A parabolic quantum dot with Dresselhaus coupling and an exchange field

An electron in the continuum plane has H = ½π² + ½r² + 0.75(σ_xπ_x − σ_yπ_y) + ½σ_z, with π = p, Pauli matrices σ and ħ = m = e = 1. Enclose E, the second level with J = L_z − σ_z/2 = 1/2.

Bounds, including intermediate ones, are rounded outwards (lower ones down, upper ones up). Relative gaps come from the printed numbers.

With n₊ and n₋ circular quanta, L_z = n₊ − n₋ and the energy is 1 + n₊ + n₋ + ½σ_z. The coupling raises n₊ while turning ↓ to ↑, with the squared element 0.5625(n₊ + 1), and raises n₋ while turning ↑ to ↓, with 0.5625(n₋ + 1). The sector is a chain with energies aᵢ and bonds bᵢ from i to i + 1:
i | n₊, n₋, spin | aᵢ | bᵢ²
0 | 0, 0, ↓ | 0.5 | 0.5625
1 | 1, 0, ↑ | 2.5 | 0.5625
2 | 1, 1, ↓ | 2.5 | 1.125
3 | 2, 1, ↑ | 4.5 | 1.125
4 | 2, 2, ↓ | 4.5 | 1.6875
5 | 3, 2, ↑ | 6.5 | 1.6875
6 | 3, 3, ↓ | 6.5 | 2.25
7 | 4, 3, ↑ | 8.5 | 2.25
8 | 4, 4, ↓ | 8.5 | 2.8125
9 | 5, 4, ↑ | 10.5 | 2.8125

Cutting the chain gives upper bounds. For lower bounds, Cauchy–Schwarz trades each bond b of the tail for shifts −w and −b²/w of its two sites. If the tail then stays above ε, there are at most as many levels below ε as negative pivots dᵢ = aᵢ − ε − bᵢ²/dᵢ₊₁.

Keep 4 sites, with w alternating between 0.46 and 0.39 from b₃ on. Site 4 becomes 4.5 − 0.39 − 1.125/0.46 ≥ 1.664, and site 5 becomes 6.5 − 0.46 − 1.6875/0.39 ≥ 1.713. Every two sites these rise by 0.78 and 0.56. At ε = 1.625:
  d₃ = 2.875 − 0.46 ≈ 2.415
  d₂ = 0.875 − 1.125/2.415 ≈ 0.4091615
  d₁ = 0.875 − 0.5625/0.4091615 ≈ −0.499763
  d₀ = −1.125 + 0.5625/0.499763 ≈ 0.00053
With one negative pivot, E ≥ 1.625. The plain cut at ε = 1.673 has
  d₃ = 2.827
  d₂ = 0.827 − 1.125/2.827 ≈ 0.429
  d₁ = 0.827 − 0.5625/0.429 ≈ −0.484
  d₀ = −1.173 + 0.5625/0.484 ≈ −0.011
With two negative pivots, E ≤ 1.673.

Keep 8 sites, with w alternating between 0.35 and 0.33 from b₇ on. Site 8 becomes 8.5 − 0.33 − 2.25/0.35 ≥ 1.7414285, and site 9 becomes 10.5 − 0.35 − 2.8125/0.33 ≥ 1.6272727. Every two sites these rise by 0.39 and 0.30. At ε = 1.6262046:
  d₇ = 6.8737954 − 0.35 ≈ 6.5238
  d₆ = 4.8737954 − 2.25/6.5238 ≈ 4.528904
  d₅ = 4.8737954 − 1.6875/4.528904 ≈ 4.5011887
  d₄ = 2.8737954 − 1.6875/4.5011887 ≈ 2.49889443
  d₃ = 2.8737954 − 1.125/2.49889443 ≈ 2.42359631
  d₂ = 0.8737954 − 1.125/2.42359631 ≈ 0.4096091841
  d₁ = 0.8737954 − 0.5625/0.4096091841 ≈ −0.499464824
  d₀ = −1.1262046 + 0.5625/0.499464824 ≈ 0.00000084
With one negative pivot, E ≥ 1.6262046. The plain cut at ε = 1.6262072 has
  d₇ = 6.8737928
  d₆ = 4.8737928 − 2.25/6.8737928 ≈ 4.546462596
  d₅ = 4.8737928 − 1.6875/4.546462596 ≈ 4.502625114
  d₄ = 2.8737928 − 1.6875/4.502625114 ≈ 2.499011432
  d₃ = 2.8737928 − 1.125/2.499011432 ≈ 2.423614787
  d₂ = 0.8737928 − 1.125/2.423614787 ≈ 0.409610123
  d₁ = 0.8737928 − 0.5625/0.409610123 ≈ −0.499464276
  d₀ = −1.1262072 + 0.5625/0.499464276 ≈ −0.00000053
With two negative pivots, E ≤ 1.6262072.

In exact arithmetic, with gaps relative to the oscillator energy 1:
sites | first w | lower | upper | relative gap | seconds
2 | 1.3 | 1.4 | 2.8 | 1.4 | 0.04
3 | 0.47 | 1.62 | 1.93 | 0.31 | 0.04
4 | 0.46 | 1.625 | 1.673 | 0.048 | 0.04
5 | 0.38 | 1.6260 | 1.6329 | 0.0069 | 0.03
6 | 0.38 | 1.62619 | 1.62680 | 6.1e-4 | 0.04
8 | 0.35 | 1.6262046 | 1.6262072 | 2.6e-6 | 0.04
10 | 0.33 | 1.6262047132 | 1.6262047182 | 5.0e-9 | 0.04

The eigenstate's weights on sites 0 to 7 are about 0.0797, 0.1797, 0.6025, 0.1154, 0.0208, 0.0017, 1.4e-4 and 7.5e-6 (uncertified). They give ⟨σ_z⟩ ≈ −0.406.

The lowest level at six values of J:
J | without the coupling | lower | upper
3/2 | 1.5 | 0.99683 | 0.99684
1/2 | 0.5 | 0.21874 | 0.21876
−1/2 | 1.5 | 0.62620 | 0.62621
−3/2 | 2.5 | 1.32564 | 1.32565
−5/2 | 3.5 | 2.09258 | 2.09259
−7/2 | 4.5 | 2.89512 | 2.89513
Of these, J = 1/2 is the lowest. Any other J has n₊ ≥ 2 or n₋ ≥ 4, so its quanta carry at least 2. Completing squares with a share 0.55 of that energy absorbs the coupling, and leaves at least 1 + 0.45·2 + min(−0.5 − 0.5625/0.55, 0.5 − 0.5625/0.55) ≥ 0.377, so J = 1/2 is the ground state.